Lowest level of a hexomino with free and repulsive walls

· · A B
· C D ·
E F · ·

In the union of these 6 unit squares, a particle has the energy ∫|∇ψ|² + ∮αψ², so that ∂ψ/∂n + αψ = 0 on the boundary. Here α = 5 along the left of E, the bottom of EF and the left of C; and α = 0 (free, or Neumann) on every other wall. Bound the lowest eigenvalue λ, in the continuum. Where is the coarse lower bound's slack?

Bounds are rounded outwards (lower ones down, upper ones up). Gaps come from the printed bounds.

A constant ψ gives λ ≤ (5×4)/6 = 10/3. Along a straight run of squares, the energy per unit probability is at least the lowest level of an interval with the same length and end coefficients.

direction | runs | length | α at the ends | level ≥
along x | AB | 2 | 0, 0 | 0
along x | CD, EF | 2 | 0, 5 | 0.510
along y | AD | 2 | 0, 0 | 0
along y | B | 1 | 0, 0 | 0
along y | CF | 2 | 0, 5 | 0.510
along y | E | 1 | 0, 5 | 1.726

No square's two runs are cheaper than A's, so slicing gives only λ ≥ 0.

From above, try a piecewise bilinear ψ with these corner values:

 ·  · 17 18 19
 ·  1 12 16 19
 0  2  7 13  ·
 0  1  1  ·  ·

Summed over A to F, ∫|∇ψ|² = (120 + 34 + 444 + 250 + 16 + 136)/6 = 500/3 and ∫ψ² = (8988 + 11680 + 1302 + 5308 + 28 + 334)/36 = 6910/9. The integral of ψ² is 11/3 where α = 5. So λ ≤ 333/1382 ≤ 0.2410.

Hersch's method gives each shared edge its own number p, and adds p∫ψ² over that edge to the energy on one side and −p∫ψ² on the other, which changes nothing in total. Each square then separates into intervals with these Robin coefficients at their ends (α at walls), and λ is at least the lowest square's level. The table gives each interval's two coefficients and its ground state, with rounded constants and coordinates measured within the square, and adds up the exact levels, each rounded down.

square | x ends: ground state | y ends: ground state | level ≥
A | (0, −0.21): cosh(0.475x) | (0.49, 0): cos(0.648(1−y)) | −0.226 + 0.419 = 0.193
B | (0.21, 0): cos(0.443(1−x)) | (0, 0): 1 | 0.196
C | (5, −1.06): sinh(0.775x + 0.16) | (1.1, 0): cos(0.890(1−y)) | −0.601 + 0.792 = 0.191
D | (1.06, 0): cos(0.879(1−x)) | (0, −0.49): cosh(0.763y) | 0.772 − 0.582 = 0.190
E | (5, −1.37): sinh(1.24x + 0.25) | (5, 0): cos(1.31(1−y)) | −1.532 + 1.726 = 0.194
F | (1.37, 0): cos(0.960(1−x)) | (5, −1.1): sinh(0.845y + 0.17) | 0.921 − 0.714 = 0.207

Hence λ ≥ 0.190, set by D. Subdividing tightens this. Each row below uses the optimal p on its grid for the lower bound, and Rayleigh–Ritz with piecewise biquadratic functions for the upper one. Graded parts grow as 1:3:5:… from both ends.

parts per side | numbers p | functions | lower | upper | gap/upper | time
1 | 5 | 39 | 0.194 | 0.212 | 8.5% | 7 ms
2 equal | 34 | 125 | 0.1995 | 0.2089 | 4.5% | 10 ms
4 graded | 164 | 441 | 0.2047 | 0.2073 | 1.3% | 20 ms
8 graded | 712 | 1649 | 0.20631 | 0.20700 | 0.33% | 60 ms
16 graded | 2960 | 6369 | 0.20677 | 0.20695 | 0.087% | 0.3 s

With undivided squares, the best p makes all 6 levels equal, and their Lagrange multipliers act as probabilities. On the best trial state the 6 inequalities have a total slack of 0.20695 − 0.194 ≈ 0.013. The shares, uncertified, are:

square | multiplier | trial probability | slack
B | 44.5% | 44.9% | 11.7%
A | 33.8% | 33.0% | 33.0%
D | 17.7% | 17.7% | 23.3%
C | 3.3% | 3.6% | 12.2%
F | 0.6% | 0.7% | 19.7%
E | 0.1% | 0.1% | 0.1%